Ground-state bootstrap of coupled anharmonic modes

On the whole of ℝ², with ħ = 1, H = 0.5p_x² + p_y² + V and
  V = 2x² + x⁴ + 0.25y⁴ − 0.5xy.
Bound the ground energy E₀ on both sides.

Bounds, including derived ones, are rounded outwards (lower ones down, upper ones up). Widths, growth factors and percentages come from the printed numbers, and keep two significant digits.

The ground state is invariant under (x, y) → (−x, −y). The partial derivatives of V are
  V_x = 4x³ + 4x − 0.5y
  V_y = y³ − 0.5x
Stationarity, ⟨[H, O]⟩ = 0, gives
  O = xp_x: ⟨p_x²⟩ = 4⟨x⁴⟩ + 4⟨x²⟩ − 0.5⟨xy⟩
  O = yp_y: ⟨p_y²⟩ = 0.5⟨y⁴⟩ − 0.25⟨xy⟩
  O = 2xp_y − yp_x: −4⟨x³y⟩ + 2⟨xy³⟩ − ⟨x²⟩ − 4⟨xy⟩ + 0.5⟨y²⟩ = 0
So E₀ = ⟨ε⟩, with ε = 3x⁴ + 0.75y⁴ + 4x² − xy.

Every state has ⟨O†O⟩ ≥ 0, and the ground state also has ⟨O†[H, O]⟩ ≥ 0, as O cannot lower its energy. For O = ∂_x + W, with a polynomial W, these are ⟨P⟩ ≥ 0 and ⟨N⟩ ≥ 0, where
  P = xV_x + W² − W_x, N = ½V_xx − 2WV_x + 0.5W_x² + W_y², and likewise in the other variables, with their own ⟨p²⟩ from above as the first term of P.

From below:
  O = ∂_x + 2.2x − 0.1y: P₁ = 4x⁴ + 8.84x² − 0.94xy + 0.01y² − 2.2
  O = ∂_y − 0.1x + 0.6y: P₂ = 0.5y⁴ + 0.01x² − 0.37xy + 0.36y² − 0.6
  ε − 0.5P₁ − P₂ = x⁴ + 0.25y⁴ − 0.43x² − 0.16xy − 0.365y² + 1.7
This equals 1.44 + vᵀGv, where the positive pivots of G's Gaussian elimination show that it is a sum of squares:
  v = (y², xy, x², 1), G = [0.25, 0, −0.1, −0.1825; 0, 0.2, 0, −0.08; −0.1, 0, 1, −0.215; −0.1825, −0.08, −0.215, 0.26], pivots ≈ 0.25, 0.20, 0.96, 0.0084
Hence E₀ ≥ 1.44.

From above:
  O = ∂_x + 2.7x: N₃ = −21.6x⁴ − 15.6x² + 2.7xy + 5.645
  O = ∂_y + 1.3y: N₄ = −2.6y⁴ + 1.3xy + 1.5y² + 1.69
  −ε − 0.2N₃ − 0.4N₄ = 1.32x⁴ + 0.29y⁴ − 0.88x² − 0.06xy − 0.6y² − 1.805
This equals −2.32 + vᵀGv:
  v = (y², xy, x², 1), G = [0.29, 0, −0.03, −0.3; 0, 0.06, 0, −0.03; −0.03, 0, 1.32, −0.44; −0.3, −0.03, −0.44, 0.515], pivots ≈ 0.29, 0.060, 1.3, 0.021
Hence E₀ ≤ 2.32.

Give weight 1 to x and y and weight 2 to each momentum. Both conditions, for all O up to a total weight, and stationarity, for products of two such O, form a semidefinite program in the moments. Its least and greatest ⟨H⟩ bound E₀, and its duals are checked exactly. The width between the bounds is relative to the zero-point energy, E₀ − min V ≈ 1.80.

constraints | free moments | lower | upper | width | seconds
⟨V⟩ with position moments only | 8 | −0.0010 | none | — | 0.02
weight 2, without ⟨O†[H, O]⟩ ≥ 0 | 7 | 1.51 | none | — | 0.02
weight 2 (8 operators) | 7 | 1.51 | 2.26 | 0.42 | 0.04
weight 3 (16 operators) | 15 | 1.8007 | 1.832 | 0.017 | 0.06
weight 4 (30 operators) | 24 | 1.803056 | 1.80351 | 2.5×10⁻⁴ | 0.2
weight 5 (50 operators) | 39 | 1.80306628 | 1.80306694 | 3.7×10⁻⁷ | 0.6
weight 6 (80 operators) | 55 | 1.80306630 | 1.80306631 | 5.6×10⁻⁹ | 2

Trial states give E₀ ≤ 1.8099 (Hartree product) and E₀ ≤ 1.80306631 (44 oscillator states a variable). The bootstrap's upper bound passes the first at weight 4.

With constraints left out at weight 4, each bound's distance from the opposite end of the best interval, [1.80306630, 1.80306631], grows by the factor in brackets:

restriction | lower | upper
momenta appear in no product | 1.7969 (×600) | 2.23 (×960)
no product of two momenta | 1.802979 (×8.5) | 1.80354 (×1.1)
⟨O†O⟩ only to weight 3 | 1.8008 (×220) | 1.8121 (×20)
no O of weight 4 acts on x | 1.80280 (×26) | 1.8082 (×12)
no O of weight 4 acts on y | 1.8009 (×210) | 1.827 (×54)

The same constraints bound other means. The further columns are uncertified.

mean of | certified at weight 4 | a loose optimum at weight 2, without ⟨O†[H, O]⟩ ≥ 0 | Hartree product state
x² | [0.20131, 0.20137] | 0.2298 | 0.20
y² | [0.5777, 0.5795] | 0.81 | 0.57
xy | [0.02730, 0.02746] | 0.053 | 0 within 10⁻⁴
x⁴ | [0.11578, 0.11586] | 0.05283 | 0.11
p_x² | [1.25489, 1.25500] | 1.10 | 1.26

The loose optimum has ⟨x⁴⟩/⟨x²⟩² = 1.00, as if |x| took a single value, while the true ratio is in [2.855, 2.859]. The covariance of x and y is in [0.02730, 0.02746], so they are correlated. A Gaussian with variances 0.2 and 0.55 gives E₀ ≤ 1.8265, above the best upper bound by 1.3% of the zero-point energy.